Lower bounds from spin-reflection positivity for a 12-site piece of the square lattice in the extended Hubbard model

The sites, with one orbital each, lie on a square grid:

 1   2   3   4   5
     6   7   8   9  10
                11  12

The 15 nearest-neighbour bonds are 1–2–3–4–5, 6–7–8–9–10, 11–12, 2–6, 3–7, 4–8, 5–9, 9–11 and 10–12. The Hamiltonian is H = −t Σ hᵢⱼ + U Σ nᵢ↑nᵢ↓ + V Σ (nᵢ − 1)(nⱼ − 1), where hᵢⱼ = Σσ (c†ᵢσ cⱼσ + h.c.) hops along a bond. Here t = 1, U = 3 and V = 1 on the bonds, so energies are in units of t.

E(M) is the lowest energy of this finite lattice model with 12 electrons and Sᶻ = M, that is, with total spin at least M. We certify these energies and the spin gap.

Bounds are rounded outwards (lower ones down, upper ones up), unless marked ≈. Differences and percentages come from the printed numbers, and errors marked < are rounded up.

Sites 1, 3, 5, 6, 8, 10 and 11 form one sublattice, against five in the other, and we start from half the difference, M = 1. Exchange particles and holes for the down spins, with a sign on one sublattice. A state becomes a 792×792 matrix W, indexed by the occupations a of seven up electrons and b of seven down holes. H acts as L(W) = TW + WT + D∘W, where T is the spinless hopping, ∘ multiplies entries, and D(a, b) = ½Σᵢⱼ Vᵢⱼ(aᵢ − bᵢ)(aⱼ − bⱼ) with Vᵢᵢ = 3. Moving one electron from site 1 to 2 costs D = 3 − 1 = 2. The matrix V has no eigenvalue below 0.24, so the cross term −a·Vb is minus a Gram matrix.

Replacing a Hermitian W by |W| can't raise that term and changes no other, so some lowest state has W₀ ⪰ 0 (Lieb). If W ≻ 0 and L(W) ⪰ eW, then E(1) tr(W₀W) = tr(W₀L(W)) ≥ e tr(W₀W). This matrix form of Barta's bound needs only 792×792 factorizations for 627,264 amplitudes. The one-electron levels are ±2.7512, ±2.1474, ±1.4142, ±0.8004, ±0.4230 and 0 (twice). W = 1 has L(W) = 2T, so the lowest seven give e ≈ 2×(−7.5362) = −15.0724. The best determinant found gives −9.35078 and a converged Lanczos vector −10.07006. Errors below are measured from the latter, as shares of the correlation energy between the two, 0.71928.

The matrix exp(−βT) is a projected spin-density-wave state, and multiplying its entries by exp(−gD), a Jastrow factor, keeps it positive. With tr W² = 1 and δ = 10⁻⁷ added to the diagonal, the largest e and the Rayleigh quotient bracket E(1) (a dash is below −100):

β | g = 0 | g = 0.05 | g = 0.1 | g = 0.2 | g = 0.3
0.3 | [−12.1, −6.9] | [−12.3, −6.5] | [−12.5, −6.1] | [−12.9, −5.2] | [−13.2, −4.5]
0.5 | [−12.2, −8.6] | [−11.5, −8.4] | [−11.5, −8.1] | [−12.0, −7.3] | [−12.5, −6.4]
0.7 | [−28, −9.20] | [−13.1, −9.18] | [−11.01, −9.0] | [−11.6, −8.4] | [−12.1, −7.6]
1.5 | [–, −9.10] | [−48, −9.51] | [−21, −9.73] | [−11.7, −9.73] | [−12.3, −9.32]
3 | [–, −8.8] | [−62, −9.36] | [−30, −9.69] | [−16.3, −9.91] | [−14.0, −9.68]
10 | [–, −8.6] | [−97, −9.22] | [−76, −9.58] | [−53, −9.85] | [−43, −9.69]

The best lower bound here, at β = 0.7 and g = 0.1, errs by 131%, and the best upper bound, at β = 3 and g = 0.2, by 22%. The latter state's own lower bound is worse than that of W = 1. Lanczos vectors grown from W = 1 needn't be positive, so δ is tuned for their lower bounds.

steps | least eigenvalue of W | δ | E(1) ≥ | error | E(1) ≤ | error
4 | −0.03 | 0.1 | −12.54 | 343% | −8.364 | 237%
8 | −0.008 | 0.03 | −10.96 | 124% | −9.722 | 48%
12 | −0.005 | 0.1 | −12.25 | 303% | −9.990 | 11%
16 | −0.009 | 0.3 | −13.55 | 484% | −10.056 | 2.0%
24 | −10⁻⁴ | 0.001 | −11.34 | 177% | −10.06991 | 0.021%
32 | −2×10⁻⁵ | 10⁻⁴ | −10.098 | 3.9% | −10.07006 | <0.002%

After 107 Lanczos steps, W's eigenvalues begin 0.878, 0.196, 0.186, 0.175 and 0.159, and one of the 792 is below 10⁻⁷. With δ = 10⁻⁹ it proves −10.07007 ≤ E(1) ≤ −10.07006, in 6.1 s. Other sectors go the same way.

M | size of W | free electrons | E(M) ≥ | E(M) ≤ | E(M) − E(M − 1)
0 | 924 | −15.0724 | −10.0701 | −10.0700 | –
1 | 792 | −15.0724 | −10.0701 | −10.0700 | [−0.0001, 0.0001]
2 | 495 | −14.2264 | −9.4466 | −9.4465 | [0.6234, 0.6236]
3 | 220 | −12.6256 | −8.3276 | −8.3275 | [1.1189, 1.1191]
4 | 66 | −9.7972 | −6.4638 | −6.4637 | [1.8637, 1.8639]
5 | 12 | −5.5024 | −3.5693 | −3.5692 | [2.8944, 2.8946]
6 | 1 | 0.0000 | 0.0000 | 0.0000 | [3.5692, 3.5693]

So E(1) belongs to a triplet, no state lies more than 0.0001 below it, and the lowest state of higher spin is 0.6234 to 0.6236 above it, against 0.8460 for free electrons.